Ground state of 5 logarithmic charges on the half-line x > −2 beside 2 fixed charges

5 classical unit charges move on the half-line x > −2, with the pair energy −ln|x − x′|. Each also has the energy U(x) = x − ln|x + 2| − 3 ln|x|, from a uniform field, a charge 1 fixed at −2 and a charge 3 fixed at 0. Find the lowest energy E₀, and how many charges lie on each side of 0.

Bounds, including the cost of any other n, are rounded outwards (lower ones down, upper ones up). Gaps come from the printed bounds.

With the order fixed, and the number n of charges left of 0, every term is convex, so the energy lies above its tangent plane and a stationary point is that sector's minimum. Following Stieltjes, let y = Π(x − x_i). The force on x_i from the other mobile charges is y″/(2y′), and must equal U′ = 1 − 1/(x + 2) − 3/x. So (x² + 2x)y″ + (−2x² + 4x + 12)y′ vanishes at all 5 zeros of y, and is a multiple of y. The leading power fixes the factor as −10x + λ, with λ still free.

Moving −10xy to the left leaves a tridiagonal eigenvalue problem for λ:
1 ↦ 10x
x ↦ 8x² + 4x + 12
x² ↦ 6x³ + 10x² + 28x
x³ ↦ 4x⁴ + 18x³ + 48x²
x⁴ ↦ 2x⁵ + 28x⁴ + 72x³
x⁵ ↦ 40x⁵ + 100x⁴
The leading minors of λ minus this matrix, by the three-term recursion, are
λ
λ² − 4λ − 120
λ³ − 14λ² − 304λ + 1200
λ⁴ − 32λ³ − 340λ² + 7824λ + 12960
λ⁵ − 60λ⁴ + 268λ³ + 21376λ² − 118560λ − 708480
λ⁶ − 100λ⁵ + 2468λ⁴ + 17056λ³ − 905600λ² + 2469120λ + 25747200

The last has 6 real roots. Each gives a y with a different n, as isolating its zeros in interval arithmetic shows, so every sector is covered. Σx and E use the unrounded zeros.
λ | Σx | zeros | n | E, at least
−16.785 | 28.393 | 1.542, 3.038, 4.991, 7.578, 11.244 | 0 | −18.1482
−4.104 | 22.052 | −1.704, 2.224, 4.216, 6.82, 10.496 | 1 | −22.0413
8.61 | 15.695 | −1.809, −1.344, 3.252, 5.941, 9.655 | 2 | −22.175059
22.074 | 8.963 | −1.859, −1.532, −1.026, 4.765, 8.615 | 3 | −18.7132
36.872 | 1.564 | −1.891, −1.639, −1.261, −0.781, 7.136 | 4 | −11.5248
53.334 | −6.667 | −1.912, −1.711, −1.41, −1.03, −0.604 | 5 | −0.2630
Each sector attains its E, so −22.175059 ≤ E₀ ≤ −22.175058, with n = 2. Any other n costs at least 0.13 more. For n = 2, y ≈ x⁵ − 15.70x⁴ + 51.08x³ + 108.4x² − 325.3x − 453.5.

Cluster bounds, for comparison. Averaging over all subsets of m charges, E is 20/(m(m − 1)) times the mean energy of a subset in the weaker field tU, with t = (m − 1)/4. The same equation gives a subset's minimum. The last column is the gap per pair, relative to the unit coupling.
m | t | best positions | minimum | factor | lower bound | gap
2 | 1/4 | −1.691, 7 | −2.94416 | 10 | −29.442 | 73%
3 | 1/2 | −1.7, 3.625, 8.876 | −7.74657 | 10/3 | −25.822 | 36%
4 | 3/4 | −1.703, 2.668, 5.578, 9.865 | −14.14254 | 5/3 | −23.571 | 14%